Exactly solvable pieces for the spin-2 Heisenberg model on the J₁–J₂ kagome lattice, J = (1, −1/3)

Spins 2 sit on the infinite J₁–J₂ kagome lattice. Its 2D cell has three sites (A1 to A3), and A2(1,−1) is A2 shifted by (1,−1) cells. Each cell's twelve bonds form two symmetry classes:
class 1, J₁ = 1: A1–A2, A1–A2(1,−1), A1–A3, A1–A3(0,−1), A2–A3, A2–A3(−1,0) (first neighbours, making a connected net)
class 2, J₂ = −1/3: A1–A2(1,0), A1–A2(0,−1), A1–A3(−1,0), A1–A3(1,−1), A2–A3(0,−1), A2–A3(−1,1) (second neighbours, making separate nets)
H = Σ J Sᵢ·Sⱼ counts each bond once, with ħ = 1. Bound the ground-state energy per site, e.

Decimal bounds are rounded outwards (lower ones down, upper ones up). Gaps and percentages come from the printed numbers.

Let cₖ be the mean of ⟨S·S⟩ over class k. The classes have 2 and 2 bonds per site, so e = 2c₁ − (2/3)c₂. An operator inequality on a small piece, averaged over its symmetry copies, constrains c₁ and c₂ in any state. Minimizing e under such constraints gives a lower bound. A piece's sites are numbered as listed, and a sum of spins shares its letter with its quantum number.

Single bonds allow −6 ≤ c₁, c₂ ≤ 4, so e ≥ −44/3, with the optimum c = (−6, 4).

Stars.
(a) On the four-arm star {A1, A2, A3, A3(0,−1), A2(1,−1)}, K = S₂+S₃+S₄+S₅ and T = S₁+K give S₁·K = (1/2)T(T+1) − (1/2)K(K+1) − 3, with minimum −18 at (K, T) = (8, 6) (next −16 at (7, 5), then −14 at (6, 4)). Its four bonds of class 1 give 4c₁ ≥ −18, which the last optimum's −24 violates.
By c₂ ≤ 4 and (a), e = (2/3)(−c₂) + (1/2)(4c₁) ≥ −8/3 − 9 = −35/3, now at c = (−9/2, 4).

Simplices.
(b) On the triangle {A1, A2, A3}, T = S₁+S₂+S₃ gives S₁·S₂ + S₁·S₃ + S₂·S₃ = (1/2)T(T+1) − 9, with minimum −9 at T = 0 (next −8 at 1, then −6 at 2). Its three bonds of class 1 give 3c₁ ≥ −9, which the last optimum's −27/2 violates.
By c₂ ≤ 4 and (b), e = (2/3)(−c₂) + (2/3)(3c₁) ≥ −8/3 − 6 = −26/3, now at c = (−3, 4).

Complete multipartite pieces gain nothing, as c = (−3, 4) still satisfies all 3 inequalities kept for these pieces, which aren't listed here.

Pieces with weighted inner bonds.
(c) On the bow tie {A1, A2, A3, A3(0,−1), A2(1,−1)}, K = S₂+S₃, L = S₄+S₅, M = K+L and T = S₁+M give 3S₁·M + 2S₄·S₅ + 2S₂·S₃ = (3/2)T(T+1) − (3/2)M(M+1) + L(L+1) + K(K+1) − 33, with minimum −42 at (K, L, M, T) = (2, 2, 4, 2), (2, 3, 5, 3) and (3, 3, 6, 4) (next −40), up to swapping like groups of sites. Its six bonds of class 1, counted with their weights, give 16c₁ ≥ −42, which the last optimum's −48 violates.
By c₂ ≤ 4 and (c), e = (2/3)(−c₂) + (1/8)(16c₁) ≥ −8/3 − 21/4 = −95/12, now at c = (−21/8, 4).

Trial states give upper bounds.
Point the spins in a plane, with A1 at 0°, A2 at 120°, A3 at 240°, and turn them by 240° and 120° per cell along the two axes. Then c₁ = 4cos 120° and c₂ = 4cos 0°, so e ≤ −20/3 < −6.6666.
Put A3 down and A1 and A2 up, reversing with each step along the second axis. Then 4 of 6 and 2 of 6 bonds are antiparallel, so c = (−4/3, 4/3) and e ≤ −32/9 < −3.5555.
On each antiparallel bond of class 1, with i up and j down, now apply exp(−2iθ SˣᵢSʸⱼ), and write s = sin θ, u = cos θ. These gates commute, and a partner of spin S shortens a site's mean spin by u^(2S). Summing 2S over a site's partners gives m = 8 (A1) and 12 (A2, A3). With g = uᵐ⁻¹, a gated bond's ⟨S·S⟩ is multiplied by gᵢgⱼ + s(gᵢ + gⱼ), and any other's by u^(2S) for each partner that its ends don't share:
  c₁ = (4/3)u¹² − (4/3)u¹⁸ − (4/3)u²² − (4/3)su⁷ − 4su¹¹
  c₂ = (4/3)u¹² + (2/3)u¹⁶ − (4/3)u²⁰ + (2/3)u²⁴
At s = 0.12, c ≈ (−1.6799, 1.2227) and e ≤ −4.1749.

Each row keeps the pieces above it, except in the last column. Gaps run from the exact fractions above to the −20/3 of the coplanar state, relative to its magnitude.
pieces added | inequalities kept for these pieces (the strongest for each left side) | e ≥ | gap | e ≥ from these and single bonds
single bonds | 4 | −14.6667 | 120% | −14.6667
stars | 7 | −11.6667 | 75% | −11.6667
simplices | 3 | −8.6667 | 30% | −8.6667
complete multipartite pieces | 3 | −8.6667 | 30% | −14.6667
pieces with weighted inner bonds | 138 | −7.9167 | 19% | −7.9167
Of the inequalities kept in all rows together, 148 aren't printed above, as no bound in the table needs them.

So −7.9167 ≤ e ≤ −6.6666. The coplanar state, with c = (−2, 4), leaves slack 0 in c₂ ≤ 4 and 10 in (c). Multiplied by 2/3 and 1/8, that is 0% and 100% of the gap of 5/4. With e ≤ −20/3, the inequalities above force −2.625 ≤ c₁ ≤ −2.000; c₂ ≥ 2.125.